Three qubits on a chain with antisymmetric exchange, and one mode with transverse coupling

With Pauli matrices X, Y, Z and an untruncated oscillator a, in units of a's quantum,
H = 1.5(Z₁ + Z₂) + 3Z₃ + 0.25(X₁Z₂ − Z₁X₂ + X₂Z₃ − Z₂X₃) + a†a + 0.6(X₁ − X₂ + X₃)(a + a†).
Bound the ground energy E from below, by sums of squares and by constraints on the ground state's moments.

Bounds are rounded outwards (lower ones down, upper ones up). Gaps and percentages come from the printed numbers, unless stated otherwise.

H is real. A Ritz state with up to 16 quanta gives E ≤ −6.39178905, which is S ≈ 0.360 below the uncoupled level at −6.0314. Dropping the square A†A with A = 0.6(X₁ − X₂ + X₃) + a leaves −1.08 + 1.5(Z₁ + Z₂) + 3Z₃ + 0.72(X₁X₂ − X₁X₃ + X₂X₃) + 0.25(X₁Z₂ − Z₁X₂ + X₂Z₃ − Z₂X₃), so E ≥ −7.3284, a gap of 2.6 S.

Any other squares A†A may be dropped too, if what remains acts on the qubits alone. Letting A combine a, a† and qubit operators of the same symmetry gives −6.4313, closing 96% of that gap. Further terms in A, the best pair first, with the runners-up in brackets:
X₁X₂a and X₁X₂a†: −6.3970, 99% closed (in their place, the pair with X₁X₃a would reach about −6.3993 and that with X₂X₃a −6.3998).
Y₁Y₂X₃a and Y₁Y₂X₃a†: −6.3939, 99.8% closed (in their place, the pair with Z₁Z₂X₃a would reach about −6.3939 and that with iY₁Z₃a −6.3944).

Pruned and rounded, such a certificate is H = R + Σ Qᵢⱼvᵢ†vⱼ, with Q positive semidefinite and given by its lower triangle:
v = (X₁, iY₁, X₂, iY₂, X₃, iY₃, iX₁Y₂, Z₁X₂, a, a†),
Q = [0.365; −0.234, 0.208; −0.374, 0.329, 0.53; 0.236, −0.208, −0.334, 0.213; 0.371, −0.306, −0.488, 0.309, 0.463; −0.343, 0.302, 0.482, −0.304, −0.448, 0.444; 0.058, −0.051, −0.082, 0.052, 0.076, −0.075, 0.015; −0.009, 0.072, 0.115, −0.073, −0.089, 0.105, −0.018, 0.082; 0.455, −0.188, −0.3, 0.19, 0.339, −0.275, 0.047, 0.117, 0.779; 0.145, −0.188, −0.3, 0.19, 0.261, −0.275, 0.047, −0.117, 0, 0.221].
Expanding reproduces H's terms with oscillators, here up to adjoints:
X₁a: 0.455 + 0.145 = 0.6
X₂a: −0.3 − 0.3 = −0.6
X₃a: 0.339 + 0.261 = 0.6
a†a: 0.779 + 0.221 = 1
iY₁a: 0.188 − 0.188 = 0
iY₂a: −0.19 + 0.19 = 0
iY₃a: 0.275 − 0.275 = 0
iX₁Y₂a: −0.047 + 0.047 = 0
Z₁X₂a: 0.117 − 0.117 = 0
What remains is R = −2.541 − 0.104X₁ + 0.802Z₁ + 0.832Z₂ + 2.104Z₃ + 0.604(X₁X₂ − Y₁Y₃) + 0.086X₁Z₂ + 0.416Y₁Y₂ − 0.25(Z₁X₂ − X₂Z₃ + Z₂X₃) − 0.146Z₁Z₂ − 0.742X₁X₃ + 0.976X₂X₃ + 0.608Y₂Y₃ + 0.15X₁Y₂Y₃ + 0.178Z₁X₂X₃, whose lowest eigenvalue gives E ≥ −6.482. This short version closes 90% of the first gap.

Allowing every A that is linear in the oscillator is the same as minimizing ⟨H⟩ over moments of degree 2 with all ⟨A†A⟩ ≥ 0, and gives −6.391809. An eigenstate also has ⟨[H, O]⟩ = 0, which that optimum violates. Of the most violated cases, these four gain most, with shares from unrounded bounds:
[H, X₁X₂X₃a²] = −1.2(X₁X₂a − X₁X₃a + X₂X₃a) − 0.5i(X₁Y₂a² − X₁Y₃a² + Y₁X₃a² − Y₂X₃a²) − 2X₁X₂X₃a² + 6iX₁X₂Y₃a² + 3i(X₁Y₂X₃a² + Y₁X₂X₃a²) has the mean −0.0032. Imposed alone, it closes 1.5% of what is left.
[H, Z₂Z₃a] = 0.6i(Y₂Z₃ − Z₂Y₃) − 0.6X₁Z₂Z₃ − 0.5i(Y₂a − Y₃a) − Z₂Z₃a + 0.5iZ₁Y₂Z₃a + 1.2i(Y₂Z₃a² + Y₂Z₃a†a − Z₂Y₃a² − Z₂Y₃a†a) has the mean −8.4e-4. Imposed alone, it closes 1.4% of what is left.
[H, X₃a²] = −1.2a − 1.2(X₁X₃a − X₂X₃a) − 2X₃a² + 6iY₃a² + 0.5iX₂Y₃a² has the mean 0.0024. Imposed alone, it closes 1.3% of what is left.
[H, X₁Z₂Z₃a] = −0.6Z₂Z₃ + 0.6i(X₁Y₂Z₃ − X₁Z₂Y₃) − 0.5i(X₁Y₂a − X₁Y₃a) − X₁Z₂Z₃a + 3iY₁Z₂Z₃a + 1.2i(X₁Y₂Z₃a² + X₁Y₂Z₃a†a − X₁Z₂Y₃a² − X₁Z₂Y₃a†a) has the mean −6.5e-4. Imposed alone, it closes under 1% of what is left.
A ground state has ⟨O†[H, O]⟩ ≥ 0 as well, since O cannot lower its energy. One case limits the fourth moment:
O = a²: ⟨1.2(X₁a†²a − X₂a†²a + X₃a†²a) + 2a†²a²⟩ ≤ 0.

In the table O runs over the products whose commutator fits the degree, and ⟨Oᵢ†[H, Oⱼ]⟩ is a positive matrix. A row keeps the bound from a subset of its constraints if that came out higher.
constraints | moments | lower bound | gap/S | time
degree 2: squares | 199 | −6.391809 | 5.5e-5 | 60 ms
and [H, O] | 199 | −6.39178972 | 1.9e-6 | 80 ms
and O†[H, O] | 199 | −6.39178912 | 1.9e-7 | 0.7 s
degree 4: squares alone | 491 | −6.391809 | 5.5e-5 | 0.4 s
and O†[H, O] for O = a² | 491 | −6.391805 | 4.4e-5 | 0.5 s
and [H, O] | 491 | −6.39178944 | 1.1e-6 | 0.8 s
and O†[H, O] | 491 | −6.39178912* | 1.9e-7 | 20 s
*Proved, but the solver was too inaccurate to tell whether these constraints give more.
Squares of degree 4 alone gain nothing, as their quartic terms cannot cancel. The solver's residuals are bounded with the ground state's ‖aᵏψ‖ ≤ 1.8ᵏ, which follows from taking those powers for O. Maximizing ⟨H⟩ under the last row's constraints gives E ≤ −6.39130 with no trial state.

With ⟨H⟩ held below the Ritz bound, the sixth row encloses these moments of the equal mixture of ground states:
moment | first row's optimum (uncertified) | proved
⟨Z₁⟩ | −0.864 | [−0.8640, −0.8639]
⟨Z₂⟩ | −0.875 | [−0.8751, −0.8750]
⟨Z₃⟩ | −0.952 | [−0.9525, −0.9524]
⟨X₁Z₂⟩ | −0.156 | [−0.1563, −0.1561]
⟨Z₁X₂⟩ | 0.052 | [0.0519, 0.0521]
⟨X₂Z₃⟩ | 0.050 | [0.0498, 0.0499]
⟨Z₂X₃⟩ | 0.026 | [0.0261, 0.0262]
⟨X₁a⟩ | −0.417 | [−0.4163, −0.4162]
⟨X₂a⟩ | 0.408 | [0.4081, 0.4082]